Three electrons in a triple well, in one dimension

Three electrons (ħ = m = 1) move in the continuum on the whole line, in the potential v(x) = −7/cosh²((x + 2)/0.75) − 6/cosh²(x/0.75) − 6/cosh²((x − 2)/0.75). They have the softened Coulomb repulsion w(r) = 1/√(r² + 1). E is the lowest doublet, and E′ the lowest quartet.

Bounds, including those on v and orbital energies, are rounded outwards (lower ones down, upper ones up). Gaps come from the printed numbers.

Cutting the line at ±6 with Neumann conditions can only lower E, and v ≥ −0.001 outside. With one, two or three electrons out there, their repulsion dropped and the rest bounded as below, the energy is at least −9.506 − 0.001 = −9.507, −5.151 − 2 × 0.001 = −5.153 or −3 × 0.001 = −0.003. So a lower bound for |x| < 6 holds on the whole line, up to −9.507.

Inside the cuts, orbitals 1 to 4 have energies of at least −5.151, −4.583, −4.218, −2.337. Dropping w gives E ≥ −2 × 5.151 − 4.583 = −14.885.

A preliminary trial state gives E ≤ −13.3. Bazley's inequality w ≥ P[P(w + c)⁻¹P]⁻¹P − c holds for any projection P and shift c > 0. If P keeps the orbital products with energy under the cutoff −13.3 + 3c, all others stay at or above −13.3, and a finite matrix gives the bound. Projected singly, the pairs in the orbitals (1,1,2), even or odd under exchange, would trade means for harmonic means:
pair | number | ⟨w⟩ | 1/⟨1/(w + 0.5)⟩ − 0.5
(1,1) even | 1 | 0.852 | 0.828
(1,2) odd | 1.5 | 0.461 − 0.040 ≈ 0.421 | 0.402
(1,2) even | 0.5 | 0.461 + 0.040 ≈ 0.501 | 0.455
First order is about −14.885 + 0.852 + 1.5 × 0.421 + 0.5 × 0.501 ≈ −13.151. The cutoff −11.8 keeps twelve doublets and gives −13.313. The best trial state's main configurations in the first eight orbitals have these uncertified weights.
orbitals | energy | in that matrix's lowest state | in the best trial state
(1,1,2) | −2 × 5.151 − 4.583 = −14.885 | 0.6657 | 0.6615
(1,1,3) | −2 × 5.151 − 4.218 = −14.520 | 0.3281 | 0.3314
(1,2,3) | −5.151 − 4.583 − 4.218 = −13.952 | 0.0027 | 0.0026
(1,2,2) | −5.151 − 2 × 4.583 = −14.317 | 0.0015 | 0.0017
(2,2,3) | −2 × 4.583 − 4.218 = −13.384 | 0.0010 | 0.0010
(1,3,3) | −5.151 − 2 × 4.218 = −13.587 | 0.0005 | 0.0005
(1,2,4) | −5.151 − 4.583 − 2.337 = −12.071 | 0.0003 | 0.0003
all others | – | 0.0002 | 0.0010

Rayleigh–Ritz with walls at ±6 gives upper bounds, and gaps are relative to w's effect, 1.58.
c | cutoff | Neumann states | lower | upper | gap | time
0.5 | −11.8 | 12 | −13.313 | −13.302 | 0.70% | 50 ms
1 | −10.3 | 29 | −13.3088 | −13.3043 | 0.28% | 60 ms
2 | −7.3 | 105 | −13.30604 | −13.30529 | 0.047% | 70 ms
3 | −4.3 | 255 | −13.30564 | −13.30543 | 0.013% | 0.14 s
5 | 1.7 | 858 | −13.305509 | −13.305482 | 0.0017% | 0.67 s
So −13.305509 ≤ E ≤ −13.305482. Removing electrons in turn (the least spin is lowest, by Lieb–Mattis) leaves two electrons in [−9.50535, −9.50534], costing 3.800132 to 3.800169, then one electron in [−5.15014, −5.15013], costing 4.35520 to 4.35522.

The same method encloses the other state.
state | bound without w (inside the cuts) | main orbitals and weight | lower | upper | minus E
lowest quartet | −13.952 | (1,2,3), over 99% | −12.7427175 | −12.7427147 | [0.5627645, 0.5627943]

Other repulsions give:
w | E | E′ − E
0.1/√(r² + 1) | [−14.71038, −14.71036] | [0.88251, 0.88255]
0.25/√(r² + 1) | [−14.45826, −14.45822] | [0.81226, 0.81231]
0.5/√(r² + 1) | [−14.05538, −14.05529] | [0.71153, 0.71163]
1.5/√(r² + 1) | [−12.59859, −12.59830] | [0.45241, 0.45272]